Quantum bond vibrations in a C₁₈H₁₂ skeleton with one five-membered ring, two six-membered rings and one seven-membered ring

In a Su–Schrieffer–Heeger model without Coulomb terms, 18 π electrons in all, each of spin ½, move on 18 carbon atoms, bonded along 1–2–3–4–5–6–1, 3–11–10–9–8–7–4, 8–15–14–13–12–9, 13–18–17–16–14. The one-electron matrix h has −t on each of the 21 bonds, and each t is the coordinate of its own untruncated oscillator, with the potential (t − 1)²/κ and the quantum ω. In units of an unstrained bond's hopping, κ = 0.6 and ω = 0.05. Enclose the ground energy E, counted from the free oscillators' zero-point energy.

Bounds are rounded outwards (lower ones down, upper ones up), and both terms of a bond's energy are rounded so as to lower it. The tables' gaps come from the printed numbers.

At t = 1, det(x + h) = x¹⁸ − 21x¹⁶ + 180x¹⁴ − 2x¹³ − 818x¹² + 26x¹¹ + 2145x¹⁰ − 126x⁹ − 3305x⁸ + 286x⁷ + 2904x⁶ − 312x⁵ − 1327x⁴ + 146x³ + 251x² − 18x − 9. The occupied Hückel levels are −2.453, −2.220, −1.815, −1.522, −1.291, −1.132, −0.877, −0.750, −0.256, which before rounding give −24.628. A Lewis structure that doubles 1–6, 2–3, 4–5, 7–8, 9–12, 10–11, 13–18, 14–15, 16–17, at t = 1.6, gives E ≤ −9·2.6 = −23.4.

At any geometry the electrons' energy is at least −tr|X|, with X = h − μ, and tr|X| ≤ tr(A + XA⁻¹X)/2 for every matrix A > 0. That is quadratic in the t's, so H lies above a set of softened harmonic oscillators. For μ = 0 and a diagonal A, each atom adds −A/2. A bond gains −ct², with c the mean of 1/A on its two atoms, and its ground energy is −c/(1 − κc) + (ω/2)(√(1 − κc) − 1).
A = 2.1, as in McClelland's bound, gives E ≥ −18·1.05 − 21(0.6667 + 0.0039) = −32.9826. Better, take A = 2 on the twelve atoms with two bonds and 2.4 on the six atoms with three bonds:
six bonds of type 2–2: c = 1/2, 1 − κc = 7/10, energy −0.7143 − 0.0041
twelve bonds of type 2–3: c = 11/24, 1 − κc = 29/40, energy −0.6322 − 0.0038
three bonds of type 3–3: c = 5/12, 1 − κc = 3/4, energy −0.5556 − 0.0034
So E ≥ −(12·2 + 6·2.4)/2 − 6·0.7184 − 12·0.636 − 3·0.559 = −32.8194.

From above, relaxing the bonds to t = 1 + κp, with p the bond order, moves the levels to −3.28, −2.99, −2.44, −2.10, −1.76, −1.56, −1.20, −1.04, −0.39, at an elastic cost of 4.457. From the unrounded levels, that determinant gives E ≤ −29.063, and mixing in states with one phonon and one electron–hole pair gives E ≤ −29.097 (50 ms). The unrounded levels' HOMO–LUMO gap goes from 0.431 to 0.644. The tables give upper minus lower bound relative to the upper bound's gain over Hückel, here 4.469. The choice A = |X|, with μ at the Fermi level, makes the inequality exact at one geometry. At the relaxed one its diagonal is 1.83, 1.80, 2.08, 2.12, 1.78, 1.85, 1.60, 2.12, 2.08, 1.76, 1.76, 1.70, 2.09, 2.10, 1.68, 1.68, 1.83, 1.67. The first two rows are worked above, and each later bound is a separate certificate with a full matrix A.
A | E ≥ | gap
a number | −32.9826 | 87%
by number of bonds | −32.8194 | 83%
|X| with every t ≈ 1.35 | −29.339 | 5.4%
|X| at the relaxed geometry | −29.224 | 2.8%
optimized (50 ms) | −29.219 | 2.7%

At the relaxed geometry the comparison potential touches the true one and is convex, so for classical nuclei that geometry is the global minimum (to 10⁻⁶ in energy). The optimized A leaves frequencies of 0.48 to 0.86 times ω. Against the determinant it loses 0.156, 2.9% of that in the potential's minimum and 97.1% in zero-point energy, while the phonon admixture gains 0.034. Uncertified:
bonds | Hückel p | relaxed t | mean t in the lower bound
1–2 | 0.70 | 1.42 | 1.42
1–6 | 0.61 | 1.36 | 1.36
2–3 | 0.58 | 1.35 | 1.35
3–4 | 0.50 | 1.31 | 1.31
3–11, 9–10 | 0.51 | 1.28 | 1.28
4–5 | 0.56 | 1.33 | 1.33
4–7 | 0.55 | 1.32 | 1.32
5–6 | 0.71 | 1.43 | 1.43
7–8 | 0.60 | 1.38 | 1.37
8–9 | 0.42 | 1.24 | 1.24
8–15 | 0.58 | 1.33 | 1.34
9–12 | 0.65 | 1.42 | 1.41
10–11 | 0.74 | 1.47 | 1.47
12–13 | 0.57 | 1.33 | 1.33
13–14 | 0.43 | 1.24 | 1.25
13–18 | 0.59 | 1.38 | 1.36
14–15 | 0.63 | 1.40 | 1.39
14–16 | 0.54 | 1.31 | 1.31
16–17 | 0.68 | 1.43 | 1.42
17–18 | 0.63 | 1.36 | 1.37

one change | range of relaxed t | E ≥, relaxed A | E ≥, optimized A | E ≤ | gap
ω = 0.03 | as above | −29.160 | −29.158 | −29.083 | 1.7%
ω = 0.3 | as above | −30.024 | −29.906 | −29.237 | 15%
ω = 0.5 | as above | −30.665 | −30.402 | −29.328 | 23%
ω = 1 | as above | −32.265 | −31.533 | −29.507 | 42%
κ = 0.1 | 1.04 to 1.07 | −25.395 | −25.395 | −25.371 | 3.2%
κ = 0.2 | 1.08 to 1.15 | −26.161 | −26.160 | −26.115 | 3.0%
κ = 0.3 | 1.12 to 1.23 | −26.926 | −26.925 | −26.860 | 2.9%
κ = 1.2 | 1.43 to 2.02 | unstable | −33.844 | −33.612 | 2.6%
κ = 1.5 | 1.50 to 2.32 | unstable | −36.210 | −35.917 | 2.6%